Building Bazley's bound for ¹Σ⁺, ³Σ⁺ and ³Π in BHe⁵⁺ at R = 0.8 bohr

Two electrons move in the continuum around fixed nuclei: B and He are a distance R apart, where R = 0.8. In atomic units Ĥ = h₁ + h₂ + 1/r₁₂, with h = −∇²/2 − 5/r_B − 2/r_He. Energies omit the nuclear repulsion, 10/0.8 = 12.5. The point group is C∞v, of whose rotations about the z axis only multiples of 45° are used to sort the states. In each of the sectors ¹Σ⁺ (totally symmetric), ³Σ⁺ and ³Π (transforming like x), the levels are E₀ ≤ E₁ ≤ …, with each multiplet counted once. Which configurations carry the lower bound on E₀?

Bounds are rounded outwards (lower ones down, upper ones up). Gaps and percentages come from the printed numbers.

The states of h below −1.21 are counted by the eigenvalues above 1 of its Birman–Schwinger kernel. Expanding that in 1300 Sturmians, with a bound on the rest, shows that eigenvalue number 31 is at most 0.936, so there are only 30: 10×σ + 6×π + 3×δ + φ. Gaussian orbitals |i⟩ approximate those, and 7×σ + 3×π + δ more, marked °, allow for correlation. Bounds on their residuals prove h ≥ Σ eᵢ|i⟩⟨i| − 1.21(1 − P), where P projects on all 45. These are the main ones used below, with their radius about the centre of charge, their mean inverse distance from each kind of centre (which shows where they sit) and their e:

orbital | √⟨r²⟩ | ⟨1/r_B⟩ | ⟨1/r_He⟩ | e
1σ | 0.404 | 4.97 | 1.30 | −15.045
2σ | 0.772 | 1.53 | 2.55 | −7.050
1π | 0.948 | 1.39 | 1.06 | −5.079
3σ | 1.23 | 1.35 | 0.75 | −4.539
4σ | 1.4 | 0.94 | 1.03 | −3.026
5σ | 1.9 | 0.72 | 0.90 | −2.886
2π | 1.6 | 0.79 | 0.82 | −2.778
3π | 2.2 | 0.67 | 0.57 | −2.406
6σ | 2.5 | 0.64 | 0.44 | −2.205
7σ | 3.0 | 0.50 | 0.54 | −1.658
6π | 3.8 | 0.39 | 0.35 | −1.396
10σ | 4.2 | 0.38 | 0.29 | −1.303
11σ° | 2.1 | 0.97 | 1.07 | −0.727
7π° | 2.1 | 1.13 | 0.73 | −0.430
13σ° | 2.3 | 1.20 | 0.92 | −0.230
9π° | 0.70 | 3.25 | 1.29 | 4.965
15σ° | 0.74 | 2.23 | 2.98 | 6.099
17σ° | 0.60 | 8.29 | 1.23 | 11.206

Without repulsion a configuration has its bare energy, the sum of its e. A state with an electron outside P is only known to lie above −15.045 − 1.21 = −16.255, a ceiling on every bound from these orbitals. Bazley's projection restores part of the repulsion: by Cauchy–Schwarz, 1/r₁₂ is at least the operator that is (Q r₁₂ Q)⁻¹ on a set Q of configurations and 0 elsewhere, so that replacement lowers every level. A bound is set either by an eigenvalue of the matrix inside Q or by something left outside. Q starts from the lowest configuration. Each later step adds the lowest one outside if that holds the bound down, and otherwise the one that gains most at that step. The first few give a certificate: with their bare energies D on a diagonal and a rounded matrix M ≥ Q r₁₂ Q, completing squares in D + M⁻¹ − x leaves as many negative ones as there are eigenvalues below x. That is done with the exact M⁻¹ and shown rounded, without terms under 0.0005, and rounding M and x can leave it a little below the table's row for the same configurations. The conclusions use each table's last row, and not these short certificates.

¹Σ⁺ has 17·18/2 (σ⊗σ) + 9·10/2 (π⊗π) + 4·5/2 (δ⊗δ) + 1·2/2 (φ⊗φ) = 209 configurations. From above, 128 correlated Gaussians give −27.1464, which leaves 2.9436 to recover from bare (1σ)².

added to Q | its bare energy | bound set by | E₀ ≥ | recovered
(1σ)² | −15.045 − 15.045 = −30.090 | Q's matrix | −27.825 | 76.9%
1σ 3σ | −15.045 − 4.539 = −19.584 | Q's matrix | −27.772 | 78.7%
1σ 17σ° | −15.045 + 11.206 = −3.839 | Q's matrix | −27.721 | 80.5%
1σ 2σ | −15.045 − 7.050 = −22.095 | Q's matrix | −27.677 | 82.0%
1σ 13σ° | −15.045 − 0.230 = −15.275 | Q's matrix | −27.655 | 82.7%
1σ 6σ | −15.045 − 2.205 = −17.250 | Q's matrix | −27.628 | 83.6%
1σ 10σ | −15.045 − 1.303 = −16.348 | Q's matrix | −27.601 | 84.6%
all 209 |  | Q's matrix | −27.335 | 93.6%

For the first three, with x = −27.724:

rows of M | rows of M⁻¹, to four decimals | diagonal of D + M⁻¹ − x
0.442  −0.110  −0.065 | 2.3788  0.2624  0.3474 | 0.0128
−0.110  1.090  −0.070 | 0.2624  0.9547  0.1684 | 9.0947
−0.065  −0.070  0.498 | 0.3474  0.1684  2.0770 | 25.9620

The quadratic form is about 25.962(v₃ + 0.013v₁ + 0.006v₂)² + 9.094(v₂ + 0.029v₁)² + 0.0007v₁². Outside Q nothing is below 1σ 2σ at −22.095, so E₀ ≥ −27.724, against the table's −27.721.

³Σ⁺ has 17·16/2 (σ⊗σ) + 9·8/2 (π⊗π) + 4·3/2 (δ⊗δ) = 178 configurations. From above, 256 correlated Gaussians give −20.8874, which leaves 1.2076 to recover from bare 1σ 2σ.

added to Q | its bare energy | bound set by | E₀ ≥ | recovered
1σ 2σ | −15.045 − 7.050 = −22.095 | Q's matrix | −21.024 | 88.7%
1σ 5σ | −15.045 − 2.886 = −17.931 | Q's matrix | −21.007 | 90.1%
2σ 3σ | −7.050 − 4.539 = −11.589 | Q's matrix | −20.999 | 90.8%
1σ 4σ | −15.045 − 3.026 = −18.071 | Q's matrix | −20.991 | 91.4%
1σ 11σ° | −15.045 − 0.727 = −15.772 | Q's matrix | −20.985 | 91.9%
1σ 7σ | −15.045 − 1.658 = −16.703 | Q's matrix | −20.978 | 92.5%
1σ 15σ° | −15.045 + 6.099 = −8.946 | Q's matrix | −20.971 | 93.1%
all 178 |  | Q's matrix | −20.898 | 99.1%

For the first three, with x = −21:

rows of M | rows of M⁻¹, to four decimals | diagonal of D + M⁻¹ − x
0.934  −0.177  −0.109 | 1.0991  0.1037  0.0755 | 0.0041
−0.177  1.848  0.038 | 0.1037  0.5512  −0.0063 | 3.6202
−0.109  0.038  1.534 | 0.0755  −0.0063  0.6574 | 10.0684

The quadratic form is about 10.068(v₃ + 0.008v₁ − 0.001v₂)² + 3.620(v₂ + 0.029v₁)² + 0.0006v₁². Outside Q nothing is below 1σ 3σ at −19.584, so E₀ ≥ −21, against the table's −20.999.

³Π has 17·9 (σ⊗π) + 9·4 (π⊗δ) + 4·1 (δ⊗φ) = 193 configurations. From above, 256 correlated Gaussians give −18.9432, which leaves 1.1808 to recover from bare 1σ 1π.

added to Q | its bare energy | bound set by | E₀ ≥ | recovered
1σ 1π | −15.045 − 5.079 = −20.124 | Q's matrix | −19.090 | 87.6%
1σ 3π | −15.045 − 2.406 = −17.451 | Q's matrix | −19.063 | 89.9%
1σ 7π° | −15.045 − 0.430 = −15.475 | Q's matrix | −19.052 | 90.8%
1σ 6π | −15.045 − 1.396 = −16.441 | Q's matrix | −19.038 | 92.0%
1σ 9π° | −15.045 + 4.965 = −10.080 | Q's matrix | −19.029 | 92.7%
1π 3σ | −5.079 − 4.539 = −9.618 | Q's matrix | −19.021 | 93.4%
1σ 2π | −15.045 − 2.778 = −17.823 | Q's matrix | −19.014 | 94.0%
all 193 |  | Q's matrix | −18.957 | 98.8%

For the first three, with x = −19.054:

rows of M | rows of M⁻¹, to four decimals | diagonal of D + M⁻¹ − x
0.968  −0.254  −0.111 | 1.0828  0.1483  0.0946 | 0.0128
−0.254  2.032  −0.279 | 0.1483  0.5237  0.0952 | 2.1267
−0.111  −0.279  1.708 | 0.0946  0.0952  0.6072 | 4.1862

The quadratic form is about 4.186(v₃ + 0.023v₁ + 0.023v₂)² + 2.125(v₂ + 0.069v₁)² + 0.0006v₁². Outside Q nothing is below 1σ 2π at −17.823, so E₀ ≥ −19.054, against the table's −19.052.

Taking out of the full Q every configuration with an orbital of one symmetry lowers the bounds by:

orbitals | ¹Σ⁺ | ³Σ⁺ | ³Π
σ | 2.755 (to bare (1σ)²) | 1.197 (to bare 1σ 2σ) | 1.167 (to bare 1σ 1π)
π | 0.086 | 0.012 | 1.167 (to bare 1σ 1π)
δ | 0.002 | under 0.001 | 0.013
φ | under 0.001 | unused | under 0.001

The full bounds took 13 s. In the vector that attains each (uncertified), the slack comes from the projected repulsion and from replacing h by e. Those two parts reach from the unrounded bound up to that vector's own true energy, and so need not add up to the gap to the Gaussians' upper bound. That gap is also given relative to the ionization energy (the ion's ground energy, from a separate trial function, less this level's upper bound: −15.044 + 27.146 = 12.102 for ¹Σ⁺, −15.044 + 20.887 = 5.843 for ³Σ⁺, −15.044 + 18.943 = 3.899 for ³Π).

sector | leading weights | true − projected repulsion | ⟨h₁ + h₂⟩ − bare | gap
¹Σ⁺ | (1σ)² 0.991, 1σ 2σ 0.0032, 1σ 3σ 0.0023 | 2.8490 − 2.6539 = 0.1951 | 0.0071 | 0.1886 (1.6%)
³Σ⁺ | 1σ 2σ 0.994, 1σ 5σ 0.0019, 1σ 4σ 0.0011 | 1.1765 − 1.1681 = 0.0084 | 0.0041 | 0.0106 (0.18%)
³Π | 1σ 1π 0.983, 1σ 3π 0.0099, 1σ 2π 0.0030 | 1.1251 − 1.1139 = 0.0112 | 0.0044 | 0.0138 (0.35%)